Do 5fσ and 5gσ cross in LiH³⁺?

An electron in ℝ³ has H = −½Δ − 3/r_A − 1/r_B in atomic units, with A and B fixed R apart. In ξ = (r_A+r_B)/R and η = (r_B−r_A)/R, the level 5fσ has axial angular momentum m = 0, one node in ξ and 3 nodes in η, and 5gσ has m = 0, no node in ξ and 4 nodes in η (the names are those of the united atom). Are their energies E(R) ever equal?

Bounds are rounded outwards (lower ones down, upper ones up). The column "apart by at least" and the percentage come from the printed bounds.

5fσ starts from charge 4's 5f as −8/25 − 0.002438R². 2sσ, 3pσ, 4dσ and 5fσ never cross, so at large R they end at −9/8 (n = 2 on A), −1/2 (n = 3 on A), −9/32 (n = 4 on A) and −9/50 (n = 5 on A), 5fσ with parabolic numbers n₁ = 1, n₂ = 3. There it is about −9/50 − 1/R − 5/R².
5gσ starts from charge 4's 5g as −8/25 − 0.001108R². 1sσ, 2pσ, 3dσ, 4fσ and 5gσ never cross, so at large R they end at −9/2 (n = 1 on A), −9/8 (n = 2 on A), −1/2 (n = 1 on B), −1/2 (n = 3 on A) and −9/32 (n = 4 on A), 5gσ with parabolic numbers n₁ = 0, n₂ = 3. There it is about −9/32 − 1/R − 6/R².
These series put 5fσ lower at small R and 5gσ lower at large R.

With E = −2p²/R², 2r_Ar_B(H−E) is the sum of X = −∂(ξ²−1)∂ + p²(ξ²−1) − 4Rξ on ξ > 1 and Y = −∂(1−η²)∂ + p²(1−η²) − 2Rη on |η| < 1. 5fσ pairs X's second eigenvalue α with Y's fourth β, and 5gσ the lowest with the fifth. As α + β grows with p and vanishes at the level, a level is above a trial energy exactly when its α + β > 0 there. On Laguerre and Legendre series, X and Y are diagonal plus a sum of squares. Dropping the squares beyond a cut gives exact floors under α and β, and zeroing the coefficients beyond it gives ceilings.
At R = 5 and p = 2.15, 5fσ has α ≤ −16.2 and β ≤ 15.4, so α + β ≤ −0.8; 5gσ has α ≥ −22.5 and β ≥ 22.9, so α + β ≥ 0.4. So 5fσ < −2(2.15/5)² < 5gσ.
At R = 8 and p = 3.6, 5fσ has α ≥ −19.3 and β ≥ 20.6, so α + β ≥ 1.3; 5gσ has α ≤ −29.4 and β ≤ 28.1, so α + β ≤ −1.3. So 5gσ < −2(3.6/8)² < 5fσ.
Hence they cross between 5 and 8. At 8, cuts at N Laguerre and L Legendre terms give:
N | L | 5gσ | 5fσ | apart by at least | time
3 | 6 | [−0.632, −0.400] | [−0.401, −0.371] | overlap | 10 ms
3 | 8 | [−0.460, −0.441] | [−0.387, −0.379] | 0.054 | 10 ms
4 | 10 | [−0.4434, −0.4431] | [−0.3808, −0.3806] | 0.0623 | 10 ms

Bisecting [5, 8], with cuts that enclose each level to 1/30 of their difference before rounding:
R | 5fσ | 5gσ | lower | N, L (each the larger of the two levels')
6 | [−0.3946, −0.3944] | [−0.3877, −0.3874] | 5fσ | 4, 9
7 | [−0.390, −0.389] | [−0.420, −0.418] | 5gσ | 4, 10
6.5 | [−0.393, −0.392] | [−0.404, −0.403] | 5gσ | 4, 10
6.2 | [−0.393852, −0.393850] | [−0.393782, −0.393781] | 5fσ | 5, 11
6.4 | [−0.3931, −0.3929] | [−0.4002, −0.4001] | 5gσ | 4, 10
6.3 | [−0.3935, −0.3934] | [−0.3970, −0.3969] | 5gσ | 4, 10
6.25 | [−0.3937, −0.3936] | [−0.3954, −0.3953] | 5gσ | 4, 10
6.22 | [−0.39378, −0.39377] | [−0.39444, −0.39441] | 5gσ | 5, 10
A crossing lies in [6.2, 6.22], a range of 0.32%. The product RE falls as R grows, by the virial theorem, so the energy there is between 6.22×(−0.39378)/6.2 ≥ −0.3951 and 6.2×(−0.39385)/6.22 ≤ −0.3925, using long cuts for 5fσ's floor at 6.22 and its ceiling at 6.2.

There, uncertified, 5fσ has kinetic energy 0.370, ⟨ξ⟩ = 1.65 and ⟨η⟩ = −0.26 in its eigenfunctions of X and Y, and 5gσ has 0.591, 1.48 and −0.14, so the slopes differ by 0.221/6.20 ≈ 0.036. Both have m = 0, yet the non-crossing rule fails, because α is a further conserved quantity: about −17.2 for 5fσ and −24.7 for 5gσ.

Since RE falls, on a stretch [x, y] the difference 5fσ − 5gσ is at least (y × 5fσ's floor at y − x × 5gσ's ceiling at x)/y:
on [10.5, 15], (10.5×0.45 − 15×0.3)/15 ≥ 0.0150;
on [9.2, 10.5], (9.2×0.45 − 10.5×0.36)/10.5 ≥ 0.0342;
on [8, 9.2], (8×0.443 − 9.2×0.368)/9.2 ≥ 0.0172.
That excludes a crossing from 8 to 15.